Sums of squares for the Ising chain with a Dzyaloshinskii–Moriya term

Each site n ∈ ℤ has a spin ½, with Pauli matrices Xₙ, Yₙ, Zₙ, and

H = Σₙ [−XₙXₙ₊₁ + 0.5 ZₙXₙ₊₁ − 0.5 XₙZₙ₊₁ − 2 Zₙ].

Bound the ground-state energy per site, e, by writing H as a constant plus squares.

Bounds are rounded outwards (lower ones down, upper ones up), but values after ≈ are rounded to the nearest. Gaps come from the printed numbers.

Term by term, e ≥ −4. Anticommuting terms do better, with a term shared among its translates where that helps: (−X₁X₂ + 0.5Z₁X₂ − 2Z₂)² = 5.25 and (−0.25X₁Z₂ − 0.25X₂Z₃)² = 0.125, so e ≥ −√5.25 − √0.125 ≥ −2.645.

A square A†A has a nonnegative mean, and a Pauli string's lies in [−1, 1]. Write ≃ for equality once summed over translates.
A = 9 − 8Z₂ − 2X₁X₂ − 2X₁Z₂ − 2X₂X₃ + 2Z₂X₃ has A†A = 161 + 32X₁ − 144Z₂ − 32X₃ − 36X₁X₂ − 36X₁Z₂ − 36X₂X₃ + 36Z₂X₃ ≃ 161 − 144Z₁ − 72X₁X₂ − 36X₁Z₂ + 36Z₁X₂.
The summand of H is then ≃ (1/72) A†A − 161/72, so e ≥ −161/72 ≈ −2.2361.

A better choice:
B = 4 + iY₁ + 6X₂ + 5iY₂ − 4Z₂ − 5X₃ − 3iY₃ − 2X₂X₃ has B†B = 132 + 28X₂ − 92Z₂ − 64X₃ − 30Z₃ + 10Y₁Y₂ − 76X₂X₃ − 12X₂Z₃ − 30Y₂Y₃ + 60Z₂X₃ − 6Y₁Y₃ ≃ 132 − 36X₁ − 122Z₁ − 76X₁X₂ − 12X₁Z₂ − 20Y₁Y₂ + 60Z₁X₂ − 6Y₁Y₃.
C = 6 + 2iY₁ + 10X₂ + 9iY₂ − 5X₃ − 2iY₃ − 5Z₃ − 2X₂X₃ has C†C = 279 + 140X₂ − 180Z₂ − 80X₃ − 80Z₃ + 36Y₁Y₂ − 124X₂X₃ − 108X₂Z₃ − 36Y₂Y₃ + 36Z₂X₃ − 8Y₁Y₃ ≃ 279 + 60X₁ − 260Z₁ − 124X₁X₂ − 108X₁Z₂ + 36Z₁X₂ − 8Y₁Y₃.
D = 3 − 2iY₁ − 3iY₂ − 9X₃ − 10iY₃ − 2Z₃ − X₂X₃ + 3Z₃X₄ has D†D = 217 + 18X₂ − 14X₃ − 192Z₃ − 12X₄ + 12Y₁Y₂ − 6X₂X₃ − 20X₂Z₃ + 60Y₂Y₃ − 6Z₂X₃ − 60X₃X₄ + 18Z₃X₄ + 40Y₁Y₃ ≃ 217 − 8X₁ − 192Z₁ − 66X₁X₂ − 20X₁Z₂ + 72Y₁Y₂ + 12Z₁X₂ + 40Y₁Y₃.
The summand of H is then ≃ 0.0058 B†B + 0.00368 C†C + 0.0016 D†D − 2.13952 + 0.0008 X₁ − 0.0284 Z₁ + 0.00272 X₁X₂ − 0.00096 X₁Z₂ + 0.0008 Y₁Y₂ + 0.00032 Z₁X₂ + 0.00024 Y₁Y₃, so e ≥ −2.17376, after subtracting the sizes of the leftover strings.

Matrix-product states of bond dimension χ give e ≤ −2.127051 (χ = 2) and −2.127105 (χ = 4 to 32). From its unrounded means, the best has ⟨B†B⟩ = 3.03, ⟨C†C⟩ = 4.25 and ⟨D†D⟩ = 3.25. With their weights these contribute 0.0176 + 0.0156 + 0.0052 = 0.0384 to its excess of about 0.0467 over −2.17376, and the leftover strings the rest. The best product state found has −2.000000, which puts the correlation energy at about 0.127105. Gaps to −2.127105 below are fractions of that.

A semidefinite program finds the best squares built from all strings, of limited length, in a window of sites, with leftover terms of H bounded by their size:

most factors | most sites spanned | window | strings | e ≥ | gap | time
1 | 1 | 4 | 13 | −2.216 | 70% | 0.02 s
1 | 1 | 12 | 37 | −2.206 | 62% | 0.04 s
2 | 2 | 4 | 40 | −2.1358 | 6.8% | 0.04 s
2 | 2 | 10 | 112 | −2.12726 | 0.12% | 0.5 s
2 | 3 | 6 | 100 | −2.1283 | 0.94% | 0.3 s
3 | 3 | 4 | 112 | −2.1358 | 6.8% | 0.2 s
3 | 3 | 6 | 208 | −2.1283 | 0.94% | 2 s
2 | 3 | 10 | 184 | −2.127142 | 0.029% | 3 s

So −2.127142 ≤ e ≤ −2.127105. The lower bound comes from the row (2, 3, 10), by a separate certificate that is not printed. The row (2, 2, 10) falls from −2.12726 to −2.1287 when the squares may not use Yₙ anywhere, −2.1287 without Xₙ, −2.12739 without XₙXₙ₊₁, −2.12733 without XₙYₙ₊₁, −2.12733 without XₙZₙ₊₁, −2.12733 without ZₙXₙ₊₁, −2.12729 without Zₙ and −2.12727 without the identity. Other strings, which it uses no more than these, were not tested.

uncertified mean | best row's optimum | trial state
XₙXₙ₊₁ | 0.259 | 0.259
ZₙXₙ₊₁ | −0.00003 | −0.00003
XₙZₙ₊₁ | 0.00003 | 0.00003
Zₙ | 0.934 | 0.934
Xₙ | 0.000 | 0.000
YₙYₙ₊₁ | −0.225 | −0.225
YₙYₙ₊₂ | −0.028 | −0.028